Adsorbed layer on the centred square lattice, with a hard core, V₂, V₂′, V₃′ and ε_A

The infinite centred square lattice consists of the integer points (x, y), of type A where x + y is even and B where it is odd, with metric R² = x² + y². Each site has an occupation n = 0 or 1, and H = Σ V nᵢnⱼ, counting each pair once, with couplings labelled by symmetry class. No two particles may form a pair of class 1. A particle also costs ε_A on type A. The particles model adatoms on the top (A) and hollow (B) sites of an fcc(100) face, ignoring any lower symmetry of the substrate.

class | R² | example | pairs per site
1 | 1 | (0,0) to (1,0), A–B | 2
2 | 2 | (0,0) to (1,1), A–A | 1
2′ | 2 | (1,0) to (0,1), B–B | 1
3′ | 4 | (−1,0) to (1,0), B–B | 1

Bound the least energy per site E₀ at each coverage θ from 0 to close packing, for (V₂, V₂′, V₃′, ε_A) = (4, 1, 1, 3), (6, 4, 3, 2), (12, 13, 9, 2), (3, 3, 1, 3), (5, 3, 2, 2) and (3, 3, 2, 3).

With spatial averages θ = ⟨n⟩ and P = ⟨nᵢnⱼ⟩, the energy per site is E = V₂P₂ + V₂′P₂′ + V₃′P₃′ + (1/2)ε_A θ_A. An inequality that holds in every state of a small cluster can be averaged over all the cluster's symmetry images. That makes it a linear constraint on these moments in any configuration, periodic or not. Below, a, b, c, … are the values on a cluster's sites, in order, and brackets give the classes of their pairs. Coexisting domains of two structures attain the chord between their points (θ, E). Kanamori's method proves a chord to be E₀ by writing E minus the chord as a sum of nonnegative terms. Overall θ = (θ_A + θ_B)/2.

For (4, 1, 1, 3), E = (3/2)θ_A + 4P₂ + P₂′ + P₃′. A search of periodic cells suggests these structures, with moments (θ_A, θ_B, P₂, P₂′, P₃′):
I: the empty lattice; (0, 0, 0, 0, 0); θ = 0, E = 0
II: particles only at (1,0), with periods (2,2), (2,−2) (8-site 2×2 cell); (0, 1/4, 0, 0, 0); θ = 1/8, E = 0
III: particles only where x − y ≡ 1 mod 4 (4-site cell); (0, 1/2, 0, 1/4, 0); θ = 1/4, E = 1/4
IV: particles only at (0,0), (2,1), (−1,2), (1,2), (0,3), (1,4), with periods (3,3), (3,−3) (18-site 3×3 cell); (1/9, 5/9, 0, 1/3, 2/9); θ = 1/3, E = 13/18
V: particles only at (1,0), (1,2), (0,3), with periods (2,2), (2,−2) (8-site 2×2 cell); (0, 3/4, 0, 1/2, 1/2); θ = 3/8, E = 1
VI: vacancies on type A and particles on type B; (0, 1, 0, 1, 1); θ = 1/2, E = 2

Chord I–II is exact, as E = (3/2)θ_A + 4P₂ + P₂′ + P₃′ ≥ 0.
On the square a (0,−1), b (−1,0), c (1,0), d (0,1) [types BBBB; ab, ac, bd, cd in class 2′; ad, bc in 3′], the integer N = a+b+c+d has ⟨N⟩ = 4θ_B and ⟨N²⟩ = 4θ_B + 8P₂′ + 4P₃′, so (N−1)(N−2) ≥ 0 gives L₁ = 1 − 4θ_B + 4P₂′ + 2P₃′ ≥ 0.
Chord II–III is exact, as E − (2θ − 1/4) = (1/4)L₁ + (1/2)θ_A + 4P₂ + (1/2)P₃′ ≥ 0.
On the centred square a (0,−1), b (−1,0), c (0,0), d (1,0), e (0,1) [types BBABB; ac, bc, cd, ce excluded; ab, ad, be, de in 2′; ae, bd in 3′], N = a+b+2c+d+e has ⟨N⟩ = 2θ_A + 4θ_B and ⟨N²⟩ = 4θ_A + 4θ_B + 8P₂′ + 4P₃′, so (N−2)(N−3) ≥ 0 gives L₂ = 3 − 3θ_A − 8θ_B + 4P₂′ + 2P₃′ ≥ 0.
On a (0,−1), b (1,−1), c (0,0), d (1,0), e (2,0), f (0,1), g (1,1) [types BAABABA], add these lines, whose means follow the arrows:
  e − (b + c + g) → −2θ_A
  d − (a + f) → −θ_B
  bc + cg → 2P₂
  −(ad + df) → −2P₂′
  2af → 2P₃′
  bg − ce → 0, in a further class 3, with R² = 4
  ag + bf − (ae + ef) → 0, in a further class 4, with R² = 5
Over 30 allowed states the least sum is −1, so L₃ = 1 − 2θ_A − θ_B + 2P₂ − 2P₂′ + 2P₃′ ≥ 0.
Chord III–IV is exact, as E − ((17/3)θ − 7/6) = (1/3)L₂ + (1/6)L₃ + (11/3)P₂ ≥ 0.
On (−1,0), (0,0), (1,0) [types BAB; ab, bc excluded; ac in 3′], (a+b+c−1)(a+b+c−2) ≥ 0 gives L₄ = 1 − θ_A − 2θ_B + P₃′ ≥ 0.
On the square a (0,0), b (1,0), c (0,1), d (1,1) [types ABBA; ab, ac, bd, cd excluded; ad in 2; bc in 2′], N = a+b+c+d has ⟨N⟩ = 2θ_A + 2θ_B and ⟨N²⟩ = 2θ_A + 2θ_B + 2P₂ + 2P₂′, so (N−1)(N−2) ≥ 0 gives L₅ = 1 − 2θ_A − 2θ_B + P₂ + P₂′ ≥ 0.
Chord IV–V is exact, as E − ((20/3)θ − 3/2) = (1/6)L₂ + (2/3)L₄ + (1/3)L₅ + (11/3)P₂ ≥ 0.
Chord V–VI is exact, as E − (8θ − 2) = L₄ + L₅ + (1/2)θ_A + 3P₂ ≥ 0.
On (−1,0), (1,0) [types BB; in class 3′], L₆ = ⟨a(1−b)⟩ = θ_B − P₃′ ≥ 0.
Also 1/2 − θ = (1/2)L₄ + (1/2)L₆, so VI is close-packed.

So at chemical potential μ the ground state has θ = 1/8 for 0 < μ < 2, θ = 1/4 for 2 < μ < 17/3, θ = 1/3 for 17/3 < μ < 20/3 and θ = 3/8 for 20/3 < μ < 8. A linear program at fixed θ also bounds E₀, starting from the range that the one-site moments leave each term alone (Fréchet's inequalities). The table gives its bound at the θ of II, III, IV, V and VI as larger clusters are admitted, and the worst gap there, relative to |E| = 2 of VI.

θ | 1/8 | 1/4 | 1/3 | 3/8 | 1/2 | gap
each term alone (Fréchet) | 0 | 0 | 1/4 | 3/8 | 3/4 | 63%
plus L on ≤ 3 sites | 0 | 0 | 5/12 | 5/8 | 5/4 | 38%
plus L on ≤ 4 sites | 0 | 1/4 | 2/3 | 1 | 2 | 2.8%
plus L on ≤ 5 sites | 0 | 1/4 | 13/18 | 1 | 2 | 0
plus L on ≤ 7 sites | 0 | 1/4 | 13/18 | 1 | 2 | 0

For (6, 4, 3, 2), E = θ_A + 6P₂ + 4P₂′ + 3P₃′. The candidates are:
I: θ = 0, E = 0
II: θ = 1/8, E = 0
VII: particles only where 2x + y ≡ 0 mod 5 (10-site √5×√5 cell); (1/5, 1/5, 0, 0, 0); θ = 1/5, E = 1/5
VIII: particles only at (0,0), with periods (2,0), (0,2) (4-site √2×√2 cell); (1/2, 0, 0, 0, 0); θ = 1/4, E = 1/2
IX: particles only where x − y ≡ 0 mod 3 (6-site cell); (1/3, 1/3, 1/6, 1/6, 0); θ = 1/3, E = 2
VI: θ = 1/2, E = 7

Chord I–II is exact, as E = θ_A + 6P₂ + 4P₂′ + 3P₃′ ≥ 0.
On the sites of L₂, N = a+b+c+d+e has ⟨N⟩ = θ_A + 4θ_B and ⟨N²⟩ = θ_A + 4θ_B + 8P₂′ + 4P₃′, so (N−1)(N−2) ≥ 0 gives L₇ = 1 − θ_A − 4θ_B + 4P₂′ + 2P₃′ ≥ 0.
Chord II–VII is exact, as E − ((8/3)θ − 1/3) = (1/3)L₇ + 6P₂ + (8/3)P₂′ + (7/3)P₃′ ≥ 0.
On the sites of L₃, add:
  e − (b + c + g) → −2θ_A
  −(a + d + f) → −3θ_B
  bc + cg → 2P₂
  ad + df → 2P₂′
  2af → 2P₃′
  bg − ce → 0, in class 3
  ag + bf − (ae + ef) → 0, in class 4
Over 30 allowed states the least sum is −1, so L₈ = 1 − 2θ_A − 3θ_B + 2P₂ + 2P₂′ + 2P₃′ ≥ 0.
Chord VII–VIII is exact, as E − (6θ − 1) = L₈ + 4P₂ + 2P₂′ + P₃′ ≥ 0.
On a (0,−1), b (1,−1), c (−1,0), d (0,0), e (1,0), f (2,0), g (0,1), k (1,1) [types BABABABA], add:
  f − 3(b + k) − 5d → −10θ_A
  −2(a + g) − 3e − 4c → −11θ_B
  3(bd + dk) + bf + fk → 8P₂
  2(ac + cg) → 4P₂′
  2(ag + ce) → 4P₃′
  bk − df → 0, in class 3
  2(bc + ck) − 2(af + fg) → 0, in class 4
Over 52 allowed states the least sum is −5, so L₉ = 5 − 10θ_A − 11θ_B + 8P₂ + 4P₂′ + 4P₃′ ≥ 0.
Chord VIII–IX is exact, as E − (18θ − 4) = L₅ + (1/2)L₈ + (1/2)L₉ ≥ 0.
On (−1,0), (1,0), (0,1) [types BBB; ac, bc in 2′; ab in 3′], (a+b−c)(a+b−c−1) ≥ 0 gives L₁₀ = θ_B − 2P₂′ + P₃′ ≥ 0.
Chord IX–VI is exact, as E − (30θ − 8) = 2L₄ + 6L₅ + L₁₀ ≥ 0.
So θ = 1/8 for 0 < μ < 8/3, θ = 1/5 for 8/3 < μ < 6, θ = 1/4 for 6 < μ < 18 and θ = 1/3 for 18 < μ < 30. At θ = 1/2 the linear program's bound, with Fréchet's inequalities always kept, drops from 7 to 49/10 without L₅. No other single L matters there.

For (12, 13, 9, 2), E = θ_A + 12P₂ + 13P₂′ + 9P₃′. The candidates are:
I: θ = 0, E = 0
II: θ = 1/8, E = 0
VII: θ = 1/5, E = 1/5
VIII: θ = 1/4, E = 1/2
X: particles only at (0,0), (2,0), (0,2), (2,2), (1,4), with periods (3,3), (3,−3) (18-site 3×3 cell); (4/9, 1/9, 1/9, 0, 0); θ = 5/18, E = 16/9
IX: θ = 1/3, E = 9/2
XI: particles on type A and vacancies on type B; (1, 0, 1, 0, 0); θ = 1/2, E = 13

Chord I–II is exact, as E = θ_A + 12P₂ + 13P₂′ + 9P₃′ ≥ 0.
Chord II–VII is exact, as E − ((8/3)θ − 1/3) = (1/3)L₇ + 12P₂ + (35/3)P₂′ + (25/3)P₃′ ≥ 0.
Chord VII–VIII is exact, as E − (6θ − 1) = L₈ + 10P₂ + 11P₂′ + 7P₃′ ≥ 0.
Chord VIII–X is exact, as E − (46θ − 11) = 10L₅ + L₈ + P₂′ + 7P₃′ ≥ 0.
On a cluster of 11 sites, optimized weights (not listed), checked on all 189 allowed states, give L₁₁ = 11 − 20θ_A − 32θ_B + 13P₂ + 25P₂′ + 20P₃′ ≥ 0.
Chord X–IX is exact, as E − (49θ − 71/6) = (131/12)L₅ + (1/12)L₁₁ + (22/3)P₃′ ≥ 0.
Chord IX–XI is exact, as E − (51θ − 25/2) = (1/4)L₄ + 12L₅ + (1/4)L₇ + (33/4)P₃′ ≥ 0.
So θ = 1/8 for 0 < μ < 8/3, θ = 1/5 for 8/3 < μ < 6, θ = 1/4 for 6 < μ < 46, θ = 5/18 for 46 < μ < 49 and θ = 1/3 for 49 < μ < 51. At θ = 1/2 the linear program's bound drops from 13 to 89/8 without L₅. No other single L matters there.

For (3, 3, 1, 3), E = (3/2)θ_A + 3P₂ + 3P₂′ + P₃′. The candidates are:
I: θ = 0, E = 0
II: θ = 1/8, E = 0
XII: particles only at (1,0), with periods (2,0), (0,2) (4-site √2×√2 cell); (0, 1/2, 0, 0, 1/2); θ = 1/4, E = 1/2
XIII: particles only at (0,0), (2,1), (−1,2), (1,2), (1,4), with periods (3,3), (3,−3) (18-site 3×3 cell); (1/9, 4/9, 0, 1/9, 2/9); θ = 5/18, E = 13/18
XIV: particles only at (0,0), (2,1), (1,2), (3,2), (0,3), with periods (4,0), (2,4) (16-site cell); (1/8, 1/2, 0, 1/4, 3/16); θ = 5/16, E = 9/8
IV: θ = 1/3, E = 25/18
V: θ = 3/8, E = 2
VI: θ = 1/2, E = 4

Chord I–II is exact, as E = (3/2)θ_A + 3P₂ + 3P₂′ + P₃′ ≥ 0.
Chord II–XII is exact, as E − (4θ − 1/2) = (1/2)L₇ + 3P₂ + P₂′ ≥ 0.
Chord XII–XIII is exact, as E − (8θ − 3/2) = L₅ + (1/2)L₇ + 2P₂ ≥ 0.
On a (0,−1), b (1,−1), c (2,−1), d (−1,0), e (0,0), f (1,0), g (2,0), k (−1,1), l (0,1), m (1,1), o (2,1), p (−1,2), r (0,2), s (1,2), t (2,2) [types BABBABAABABBABA], add:
  −(b + k) − 3(g + r) − 4m − 5e − 6t → −23θ_A
  −4(a + c + d + p) − 5(f + l) − 6(o + s) → −38θ_B
  4(bg + kr + mt) + 3(be + ek) + gm + mr − em → 19P₂
  5os + 3(fo + ls) + 2(ad + af + cf + dl + lp) → 21P₂′
  2(ac + al + co + df + dp + ps) + fs + lo → 14P₃′
  3(gt + rt) − 3(bm + km) → 0, in class 3
  2(ce + ep) + ft + gs + lt + or − (bl + eo + es + fk) − 2(fr + gl) → 0, in class 4
  2(ct + pt) − 2(bs + ko) → 0, in a further class 6, with R² = 9
Over 852 allowed states the least sum is −14, so L₁₂ = 14 − 23θ_A − 38θ_B + 19P₂ + 21P₂′ + 14P₃′ ≥ 0.
Chord XIII–XIV is exact, as E − ((58/5)θ − 5/2) = (3/20)L₂ + (27/20)L₅ + (1/20)L₁₂ + (7/10)P₂ ≥ 0.
Chord XIV–IV is exact, as E − ((38/3)θ − 17/6) = (5/18)L₂ + (13/9)L₅ + (1/9)L₉ + (2/3)P₂ ≥ 0.
Chord IV–V is exact, as E − ((44/3)θ − 7/2) = (1/6)L₂ + (2/3)L₄ + (7/3)L₅ + (2/3)P₂ ≥ 0.
Chord V–VI is exact, as E − (16θ − 4) = L₄ + 3L₅ + (1/2)θ_A ≥ 0.
So θ = 1/8 for 0 < μ < 4, θ = 1/4 for 4 < μ < 8, θ = 5/18 for 8 < μ < 58/5, θ = 5/16 for 58/5 < μ < 38/3, θ = 1/3 for 38/3 < μ < 44/3 and θ = 3/8 for 44/3 < μ < 16. At θ = 1/2 the linear program's bound drops from 4 to 119/40 without L₅. No other single L matters there.

For (5, 3, 2, 2), E = θ_A + 5P₂ + 3P₂′ + 2P₃′. The candidates are:
I: θ = 0, E = 0
II: θ = 1/8, E = 0
VII: θ = 1/5, E = 1/5
VIII: θ = 1/4, E = 1/2
XIV: θ = 5/16, E = 5/4
IV: θ = 1/3, E = 14/9
VI: θ = 1/2, E = 5

Chord I–II is exact, as E = θ_A + 5P₂ + 3P₂′ + 2P₃′ ≥ 0.
Chord II–VII is exact, as E − ((8/3)θ − 1/3) = (1/3)L₇ + 5P₂ + (5/3)P₂′ + (4/3)P₃′ ≥ 0.
Chord VII–VIII is exact, as E − (6θ − 1) = L₈ + 3P₂ + P₂′ ≥ 0.
On a (0,−2), b (1,−2), c (2,−2), d (−1,−1), e (0,−1), f (1,−1), g (2,−1), k (3,−1), l (−1,0), m (0,0), o (1,0), p (2,0), r (3,0), s (−1,1), t (0,1), u (1,1), v (2,1), w (3,1), β (0,2), γ (1,2), ζ (2,2) [types ABAABABABABABABABAABA], add:
  −(a + c + d + k + s + w + β + ζ) − 3(f + m + p + u) → −20θ_A
  −2(b + l + r + γ) − 3(e + g + t + v) − 4o → −24θ_B
  ad + af + cf + ck + dm + fm + fp + kp + ms + mu + pu + pw + sβ + uβ + uζ + wζ → 16P₂
  be + bg + el + eo + go + gr + lt + ot + ov + rv + tγ + vγ → 12P₂′
  bo + eg + et + gv + lo + or + oγ + tv → 8P₃′
Over 12,654 allowed states the least sum is −10, so L₁₃ = 5 − 10θ_A − 12θ_B + 8P₂ + 6P₂′ + 4P₃′ ≥ 0.
Chord VIII–XIV is exact, as E − (12θ − 5/2) = (1/2)L₁₃ + P₂ ≥ 0.
Chord XIV–IV is exact, as E − ((44/3)θ − 10/3) = (1/9)L₂ + (7/9)L₅ + (4/9)L₉ + (2/3)P₂ ≥ 0.
Chord IV–VI is exact, as E − ((62/3)θ − 16/3) = (1/3)L₃ + (4/3)L₄ + (11/3)L₅ + (2/3)P₂ ≥ 0.
So θ = 1/8 for 0 < μ < 8/3, θ = 1/5 for 8/3 < μ < 6, θ = 1/4 for 6 < μ < 12, θ = 5/16 for 12 < μ < 44/3 and θ = 1/3 for 44/3 < μ < 62/3. At θ = 1/2 the linear program's bound drops from 5 to 149/40 without L₅. No other single L matters there.

For (3, 3, 2, 3), E = (3/2)θ_A + 3P₂ + 3P₂′ + 2P₃′. The candidates are:
I: θ = 0, E = 0
II: θ = 1/8, E = 0
VII: θ = 1/5, E = 3/10
XV: particles only where 2x + y ≡ 0 mod 4 (8-site cell); (1/4, 1/4, 0, 0, 1/8); θ = 1/4, E = 5/8
IX: θ = 1/3, E = 3/2
XI: θ = 1/2, E = 9/2

Chord I–II is exact, as E = (3/2)θ_A + 3P₂ + 3P₂′ + 2P₃′ ≥ 0.
Chord II–VII is exact, as E − (4θ − 1/2) = (1/2)L₇ + 3P₂ + P₂′ + P₃′ ≥ 0.
Chord VII–XV is exact, as E − ((13/2)θ − 1) = (1/4)L₇ + (3/4)L₈ + (3/2)P₂ + (1/2)P₂′ ≥ 0.
On a cluster of 21 sites, optimized weights (not listed), checked on all 12,654 allowed states, give L₁₄ = 8 − 14θ_A − 23θ_B + 12P₂ + 14P₂′ + 10P₃′ ≥ 0.
Chord XV–IX is exact, as E − ((21/2)θ − 2) = (1/4)L₅ + (1/8)L₈ + (1/8)L₁₃ + (1/8)L₁₄ ≥ 0.
Chord IX–XI is exact, as E − (18θ − 9/2) = (3/2)L₄ + 3L₅ + (1/2)P₃′ ≥ 0.
So θ = 1/8 for 0 < μ < 4, θ = 1/5 for 4 < μ < 13/2, θ = 1/4 for 13/2 < μ < 21/2 and θ = 1/3 for 21/2 < μ < 18. At θ = 1/2 the linear program's bound drops from 9/2 to 141/40 without L₅. No other single L matters there.

The searches whose results were kept took 3 s.